Closed-form bounds for an open chain of 13 sites in the Hubbard model

The 13 sites have one orbital each, and the 12 bonds are 1–2–…–13. The Hamiltonian is H = −t Σ hᵢⱼ + U Σ nᵢ↑nᵢ↓, where hᵢⱼ = Σσ (c†ᵢσ cⱼσ + h.c.) hops along a bond. Here t = 1 and U = 6, so energies are in units of t.

We bracket E₀, the lowest energy of this finite lattice model with 13 electrons, from the bond graph and its spectrum. Working figures are rounded, while bounds come from interval arithmetic.

Bounds are rounded outwards (lower ones down, upper ones up), and working figures to the nearest. Gaps and percentages come from the printed bounds, and a percentage after “at least” is rounded down.

The graph is bipartite, with the seven sites 1, 3, 5, 7, 9, 11 and 13 on one sublattice and six on the other, so by Lieb's theorem the ground state has spin 1/2. Its adjacency matrix A has one zero eigenvalue, and the others are ±x, where y = x² solves y⁶ − 12y⁵ + 55y⁴ − 120y³ + 126y² − 56y + 7 = 0. So x = 1.9499, 1.8019, 1.5637, 1.2470, 0.8678 and 0.4450. Dropping the repulsion gives E₀ ≥ −2Σx ≥ −15.751.

Langer and Mattis's bound splits H − 19.5 by spin, into two copies of Tσ + 1.5Σsᵢ(nᵢσ − ½), where Tσ is one spin's hopping and sᵢ = 2nᵢ,−σ − 1 = ±1 is conserved. With s the diagonal matrix of those signs, each is at least −½tr√(A² + 2.25 − 1.5(As + sA)). Changing sign on one sublattice reverses only the last term, so by concavity it can be dropped:
E₀ ≥ 19.5 − tr√(A² + 2.25) ≈ 19.5 − 2(2.4601 + 2.3445 + 2.1668 + 1.9506 + 1.7329 + 1.5646) − 1.5 = −6.4390, and the certified bound is E₀ ≥ −6.440.

Counting closed walks avoids the eigenvalues. From tr A² = 24, Jensen's inequality gives E₀ ≥ 19.5 − 13√(24/13 + 2.25) ≥ −6.811. The graph has 12 bonds, 11 two-bond paths and 10 three-bond paths, so tr A⁴ = 2×12 + 4×11 = 68 and tr A⁶ = 2×12 + 12×11 + 6×10 = 216. The Gauss rule with these moments of y = x² has nodes at the roots of 11y² − 42y + 20, 0.5576 and 3.2606, with weights 6.8027 and 6.1973. It can only overestimate √(y + 2.25), whose fourth derivative is negative, so E₀ ≥ −6.447, which recovers 98% of the 0.371 that Jensen lost.

For upper bounds, let the two spins fill the negative levels of −A with opposite staggered potentials ±Δ. At Δ = 2.7, with ω = √(x² + Δ²), each eigenvalue ±x contributes −x²/ω to the hopping energy and Δ/ω to the total staggered moment.

x | eigenvalues | ω | x²/ω | Δ/ω
1.9499 | 2 | 3.3305 | 1.1416 | 0.8107
1.8019 | 2 | 3.2461 | 1.0002 | 0.8318
1.5637 | 2 | 3.1201 | 0.7837 | 0.8654
1.2470 | 2 | 2.9741 | 0.5229 | 0.9078
0.8678 | 2 | 2.8360 | 0.2655 | 0.9520
0.4450 | 2 | 2.7364 | 0.0724 | 0.9867
0.0000 | 1 | 2.7000 | 0.0000 | 1.0000

The hopping energy is −7.5726, and the moment per site is m = 0.90068. Each site's double occupancy is (1 − mᵢ²)/4, and uneven moments only lower the total, so this spin-density wave's repulsion is at most 19.5(1 − m²) ≈ 3.6811, and E₀ ≤ −3.891. A self-consistent unrestricted determinant reaches −3.897, with |n↑ − n↓| = 0.94 (1, 13) and 0.89 (2, 3, 4, 5, 6, 7, 8, 9, 10, 11, 12) on the sites in brackets.

A product of singlets puts the two-electron ground state on 2–3, 4–5, 6–7, 8–9, 10–11 and 12–13 (3 − √13 = −0.6056 each), and leaves one electron on site 1. The other six bonds average to zero, so E₀ ≤ −3.633.

With the unrestricted determinant, −6.440 ≤ E₀ ≤ −3.897, a gap of 65% of that state's binding energy from separate sites. A matrix-product state of bond dimension 200 reaches −5.164, so at least 49% of that gap is on the upper side. Redoing the closed-form constructions at other U gives:

U | E₀ ≥ | ≤ spin-density wave | ≤ product of singlets | gap to the best of these
0.5 | −14.342 | −14.135 | −10.593 | 1.5%
1 | −13.108 | −12.534 | −9.369 | 4.6%
2 | −11.078 | −9.487 | −7.416 | 17%
4 | −8.251 | −5.638 | −4.970 | 46%
8 | −5.220 | −2.953 | −2.832 | 77%
16 | −2.879 | −1.494 | −1.477 | 93%